Sturmian bounds for Li₂H₃⁸⁺ as a piece of the body-centred cubic lattice

Nuclei 1–5, of charges 1, 3, 3, 1, 1, are fixed at (0,1,1), (1,0,0), (2,1,1), (2,3,1) and (3,2,2), in units of 1/√3. An electron in ℝ³, at distances r₁, …, r₅ from them, has H = −½Δ − 1/r₁ − 3/r₂ − 3/r₃ − 1/r₄ − 1/r₅ in atomic units. We enclose its ground energy E.

Bounds are rounded outwards (lower ones down, upper ones up), and the ratios Mv/v up for E's lower bound and down for its upper one. Gaps and percentages of −E come from the printed bounds.

The point group is C₁, and no two sites are equivalent. The table gives the distances Rᵢⱼ, the potential of the other charges Zⱼ, and ⟨H⟩ (rounded up) in each nucleus's own 1s orbital. Distances, overlaps and matrices are shown rounded, but used unrounded.
site | to 1 | to 2 | to 3 | to 4 | to 5 | Σ Zⱼ/Rᵢⱼ | 1s energy
1 | 0 | 1 | 1.15 | 1.63 | 1.91 | 6.73 | −5.77
2 | 1 | 0 | 1 | 1.91 | 2 | 5.02 | −9.48
3 | 1.15 | 1 | 0 | 1.15 | 1 | 5.73 | −10.1
4 | 1.63 | 1.91 | 1.15 | 0 | 1 | 5.78 | −5.28
5 | 1.91 | 2 | 1 | 1 | 0 | 6.02 | −5.32
Site 3 gives E ≤ −10.1, and merging all 9 units of charge gives E ≥ −40.5.

In the inner product of −½Δ + k²/2, k/rᵢ = Σₙ Pᵢₙ/n, where Pᵢₙ projects on the n² Sturmians of shell n about site i (hydrogen orbitals, all with exponent k). So H ≥ −k²/2 exactly when K = Σ ZᵢPᵢₙ/n is at most k (Birman–Schwinger). Past shell N, replacing 1/n by 1/(N+1) raises K and gives a lower bound on E, while replacing it by 0 gives an upper bound. As Σₙ Pᵢₙ = 1, either leaves a finite matrix.

For N = 1, K ≤ 4.5 + ½Σ ZᵢPᵢ₁, and that sum's nonzero eigenvalues are those of Mᵢⱼ = S(Rᵢⱼ)Zⱼ, with the overlap S(R) = (1+kR)e^(−kR). For a positive v, the top one lies between the least and greatest (Mv)ᵢ/vᵢ (Collatz–Wielandt). At k = 6.1, S(1) = 0.016, S(1.15) = 0.0070, S(1.63) = 0.00052 and the rest are under 0.0005. Here are M and a v:
M | 1 | 2 | 3 | 4 | 5 | v | Mv/v
1 | 1 | 0.048 | 0.021 | 0.001 | <0.001 | 1 | 1.070
2 | 0.016 | 3 | 0.048 | <0.001 | <0.001 | 1 | 3.064
3 | 0.007 | 0.048 | 3 | 0.007 | 0.016 | 1 | 3.078
4 | 0.001 | <0.001 | 0.021 | 1 | 0.016 | 1 | 1.038
5 | <0.001 | <0.001 | 0.048 | 0.016 | 1 | 1 | 1.065
So K ≤ 4.5 + 3.078/2 ≤ 6.1, and E ≥ −18.605.
For the upper bound, K ≥ Σ ZᵢPᵢ₁. At k = 3.4, S(1) = 0.147, S(1.15) = 0.097, S(1.63) = 0.025, S(1.91) = 0.011 and S(2) = 0.0087. Here are M and a v:
M | 1 | 2 | 3 | 4 | 5 | v | Mv/v
1 | 1 | 0.441 | 0.291 | 0.025 | 0.011 | 0 | –
2 | 0.147 | 3 | 0.441 | 0.011 | 0.009 | 1 | 3.440
3 | 0.097 | 0.441 | 3 | 0.097 | 0.147 | 1 | 3.440
4 | 0.025 | 0.034 | 0.291 | 1 | 0.147 | 0 | –
5 | 0.011 | 0.026 | 0.441 | 0.147 | 1 | 0 | –
So K reaches 3.440 ≥ 3.4, and E ≤ −5.78.

More shells, with k tuned, give these bounds in interval arithmetic.
N | functions | tail 9/(N+1) | lower | upper | gap/(−E) | time
1 | 5 | 9/2 | −18.2 | −6.0 | 115% | 20 ms
2 | 25 | 3 | −13.1 | −7.6 | 52% | 20 ms
3 | 70 | 9/4 | −11.5 | −9.1 | 23% | 20 ms
4 | 150 | 9/5 | −11.1 | −9.9 | 11% | 40 ms
6 | 455 | 9/7 | −10.78 | −10.46 | 3.0% | 0.2 s
8 | 1020 | 1 | −10.71 | −10.56 | 1.4% | 0.9 s
10 | 1925 | 9/11 | −10.685 | −10.601 | 0.79% | 3.5 s
From N = 6 to 10 the gap falls like N^−2.6. The upper bound passes site 3's −10.1 by N = 6. An uncertified Ritz calculation in 269 Gaussians gives −10.653.

A cut only misprices the weight beyond it. Here, uncertified, are the N = 10 trial state's weights ⟨Pᵢₙ⟩ in percent, the Gaussians' ⟨1/rᵢ⟩ = −∂E/∂Zᵢ, and the same derivative of the N = 2 lower bound.
site | n=1 | 2 | 3 | 4 | 5 | 6 | n>6 | ⟨1/rᵢ⟩ | at N=2
1 | 2.3 | 14.0 | 34.2 | 28.1 | 7.4 | 4.4 | 9.6 | 0.987 | 1.59
2 | 28.4 | 20.9 | 23.1 | 14.9 | 4.8 | 2.6 | 5.3 | 1.71 | 3.11
3 | 59.7 | 20.2 | 10.7 | 4.8 | 1.5 | 0.9 | 2.2 | 2.43 | 3.19
4 | 0.4 | 4.1 | 17.4 | 31.0 | 22.5 | 8.9 | 15.7 | 0.754 | 1.55
5 | 0.8 | 6.3 | 21.4 | 29.5 | 18.7 | 8.4 | 14.9 | 0.801 | 1.56
So ⟨−½Δ⟩ ≈ −10.65 + 0.987 + 3×1.71 + 3×2.43 + 0.754 + 0.801 ≈ 4.3. Cutting only some sites from 6 shells to 2 drops the lower bound from −10.78 to −11.36 for {2} (5.5% of −E), −11.17 for {4} (3.7%), −11.14 for {5} (3.4%), −11.09 for {3} (2.9%) and −11.02 for {1} (2.3%).

Changing the charge of {1}, at N = 6:
charge | E
0.25 | [−10.04, −9.75]
0.5 | [−10.28, −9.99]
0.75 | [−10.53, −10.22]
1 | [−10.78, −10.46]
1.25 | [−11.03, −10.70]
1.5 | [−11.29, −10.95]
E is concave in it, with slope −⟨1/r₁⟩. So the chords from 1 to 0.25 and 1.5 prove 0.56 ≤ ⟨1/r₁⟩ ≤ 1.66.